Order of two Bloch levels at Γ in an orthorhombic lattice with space group P2₁2₁2₁

A particle in the infinite continuum has H = −∇² + V, with

V = −1.5 C₁ − 1.5 C₂ + 0.8 C₃ − 0.8 C₄
C₁ = sin x cos y
C₂ = cos x sin z
C₃ = sin y cos z
C₄ = sin 2x sin y

The coordinates are the phases bᵢ·r of the cell's reciprocal basis, so ∇² = ∂x² + 1.5∂y² + 2∂z², with energies in units of ħ²b₁²/2m. Reciprocal vectors G = (h, j, l) have integer entries, and |G|² = h² + 1.5j² + 2l².

At Bloch vector k = (0, 0, 0), sector A is even under (x, y, z) → (−x + π, −y, z + π), and odd under (−x, y + π, −z + π). Sector B is even under (−x, y + π, −z + π), and odd under (−x + π, −y, z + π). Bound their lowest levels, E_A and E_B, and Δ = E_B − E_A.

Bounds are rounded outwards (lower ones down, upper ones up). Percentages and bounds on Δ come from the printed numbers.

Term by term V ≥ −(1.5×1 + 1.5×1 + 0.8×1 + 0.8×1) = −4.6, and subdividing the cell proves V ≥ v = −2.53.

Sector A has symmetrized waves of kinetic energy 1, 1.5, 2.5, …, of which eleven are needed.

function | kinetic energy t | mean square
f₁ = sin x | 1 | 1/2
f₂ = cos y | 1.5 | 1/2
f₃ = cos x sin y | 2.5 | 1/4
f₄ = sin x sin y cos z | 4.5 | 1/8
f₅ = cos x cos y sin z | 4.5 | 1/8
f₆ = cos 2x cos y | 5.5 | 1/4
f₇ = sin 2x sin z | 6 | 1/4
f₈ = sin x cos 2y | 7 | 1/4
f₉ = sin 2y cos z | 8 | 1/4
f₁₀ = sin 2x sin 2y | 10 | 1/4
f₁₁ = cos 3x sin y | 10.5 | 1/4

C₁f₁ = (1/2) f₂ − (1/2) f₆
C₂f₁ = (1/2) f₇
C₃f₁ = f₄
C₄f₁ = (1/2) f₃ − (1/2) f₁₁
Vf₁ = −0.75 f₂ − 0.4 f₃ + 0.8 f₄ + 0.75 f₆ − 0.75 f₇ + 0.4 f₁₁
C₁f₂ = (1/2) f₁ + (1/2) f₈
C₂f₂ = f₅
C₃f₂ = (1/2) f₉
C₄f₂ = (1/2) f₁₀
Vf₂ = −0.75 f₁ − 1.5 f₅ − 0.75 f₈ + 0.4 f₉ − 0.4 f₁₀

So f₁ has energy θ = 1, and squared couplings (after normalization) w₂ = 0.75² = 0.5625, w₃ = 0.4²/2 = 0.08, w₄ = 0.8²/4 = 0.16, w₆ = 0.75²/2 = 0.28125, w₇ = 0.75²/2 = 0.28125 and w₁₁ = 0.4²/2 = 0.08. Orthogonal to f₁ and f₂, H ≥ t + v ≥ 2.5 − 2.53 = −0.03. So E = −0.19 is a lower bound if the Schur complement of H − E on f₁ and f₂ is nonnegative. Each other function lowers that by at most the product of its couplings over t + v − E, which leaves 1/2 × [[a, b], [b, c]], with
a = 1.19 − 0.08/0.16 − 0.16/2.16 − 0.28125/3.16 − 0.28125/3.66 − 0.08/8.16 ≥ 0.44
c = 1.69 − 0.5625/2.16 − 0.28125/4.66 − 0.08/5.66 − 0.08/7.66 ≥ 1.344
b = −0.75
As a > 0 and ac ≥ b², E_A ≥ −0.19. From above, f₁ + u f₂ has energy (1 − 1.5 u + 1.5 u²)/(1 + u²), and u = 0.72 gives E_A ≤ 0.46.

Sector B starts at t = 1, 2, 2.5, …, of which eleven are needed.

function | t | mean square
g₁ = cos x | 1 | 1/2
g₂ = sin z | 2 | 1/2
g₃ = sin x sin y | 2.5 | 1/4
g₄ = sin x cos y sin z | 4.5 | 1/8
g₅ = cos x sin y cos z | 4.5 | 1/8
g₆ = sin 2x cos y | 5.5 | 1/4
g₇ = cos 2x sin z | 6 | 1/4
g₈ = sin 2x sin y sin z | 7.5 | 1/8
g₉ = cos x cos 2z | 9 | 1/4
g₁₀ = sin y sin 2z | 9.5 | 1/4
g₁₁ = sin 3x sin y | 10.5 | 1/4

C₁g₁ = (1/2) g₆
C₂g₁ = (1/2) g₂ + (1/2) g₇
C₃g₁ = g₅
C₄g₁ = (1/2) g₃ + (1/2) g₁₁
Vg₁ = −0.75 g₂ − 0.4 g₃ + 0.8 g₅ − 0.75 g₆ − 0.75 g₇ − 0.4 g₁₁
C₁g₂ = g₄
C₂g₂ = (1/2) g₁ − (1/2) g₉
C₃g₂ = (1/2) g₁₀
C₄g₂ = g₈
Vg₂ = −0.75 g₁ − 1.5 g₄ − 0.8 g₈ + 0.75 g₉ + 0.4 g₁₀

Here θ = 1, and w₂ = 0.75² = 0.5625, w₃ = 0.4²/2 = 0.08, w₅ = 0.8²/4 = 0.16, w₆ = 0.75²/2 = 0.28125, w₇ = 0.75²/2 = 0.28125 and w₁₁ = 0.4²/2 = 0.08. Keeping g₁ and g₂, with E = −0.17 below 2.5 − 2.53:
a = 1.17 − 0.08/0.14 − 0.16/2.14 − 0.28125/3.14 − 0.28125/3.64 − 0.08/8.14 ≥ 0.347
c = 2.17 − 0.5625/2.14 − 0.16/5.14 − 0.28125/6.64 − 0.08/7.14 ≥ 1.822
b = −0.75
As a > 0 and ac ≥ b², E_B ≥ −0.17. From above, g₁ + u g₂ has energy (1 − 1.5 u + 2 u²)/(1 + u²), and u = 0.54 gives E_B ≤ 0.60.

So far −0.63 ≤ Δ ≤ 0.79, which leaves the order open. Now let P project on a sector's n functions of least kinetic energy, listed above or not. Ritz's upper bound ignores the rest. Schur's lower bound keeps the couplings to them, but lowers V to −2.53 among them. Aronszajn's lowers W = V + 2.53 ≥ 0 to WP(PWP)⁻¹PW, and also bounds the second level, which Temple's inequality needs.

sector | n | Ritz (upper) | Schur | Aronszajn | Temple | (upper − best lower)/splitting | time
A | 1 | 1.00 | −1.31 | −1.08 | no bound | 1606% | 4 ms
A | 3 | 0.44 | 0.10 | 0.15 | −35.15 | 224% | 4 ms
A | 7 | 0.36 | 0.19 | 0.21 | −0.14 | 116% | 5 ms
A | 18 | 0.272 | 0.257 | 0.257 | 0.188 | 12% | 6 ms
A | 40 | 0.26055 | 0.26017 | 0.26018 | 0.25641 | 0.29% | 10 ms
A | 88 | 0.2602260 | 0.2602226 | 0.2602227 | 0.2601624 | 0.0025% | 23 ms
A | 195 | 0.26022294 | 0.26022293 | 0.26022293 | 0.26022282 | 7.7×10⁻⁶% | 91 ms
B | 1 | 1.00 | −0.89 | −0.66 | no bound | 1282% | 4 ms
B | 3 | 0.57 | 0.22 | 0.28 | no bound | 224% | 4 ms
B | 7 | 0.51 | 0.31 | 0.33 | 0.02 | 139% | 5 ms
B | 18 | 0.403 | 0.385 | 0.386 | 0.320 | 13% | 6 ms
B | 42 | 0.38995 | 0.38970 | 0.38971 | 0.38731 | 0.19% | 12 ms
B | 96 | 0.3897354 | 0.3897332 | 0.3897332 | 0.3896964 | 0.0017% | 26 ms

Hence 0.12951026 ≤ Δ ≤ 0.12951247, and A is lower. Among all the levels at this k (uncertified), E_A is band 2 and E_B is band 3.

First-order perturbation theory gives Δ = 0, missing the splitting. Second order gives 1 − 0.5625/0.5 − 0.08/1.5 − 0.16/3.5 − 0.28125/4.5 − 0.28125/5 − 0.08/9.5 ≈ −0.351 for A, which is provably too low, by about 472% of |Δ|. For B it gives 1 − 0.5625/1 − 0.08/1.5 − 0.16/3.5 − 0.28125/4.5 − 0.28125/5 − 0.08/9.5 ≈ 0.211, which is provably too low, by about 138% of |Δ|.

Against E_B ≈ 0.3897, at n = 7 the Ritz value, 0.5022, is 0.1125 too high and the Schur bound, 0.3125, is 0.0772 too low. The omitted part of the state has mean kinetic energy 6.3 and mean potential −0.4 (uncertified), where the bound assumes −2.53. Giving every omitted function the least of their kinetic energies, 5.5, makes the Schur bound 0.2586, which multiplies its error by 1.7. Using the floor −4.6 instead makes the Schur bound 0.0192, which multiplies its error by 4.8.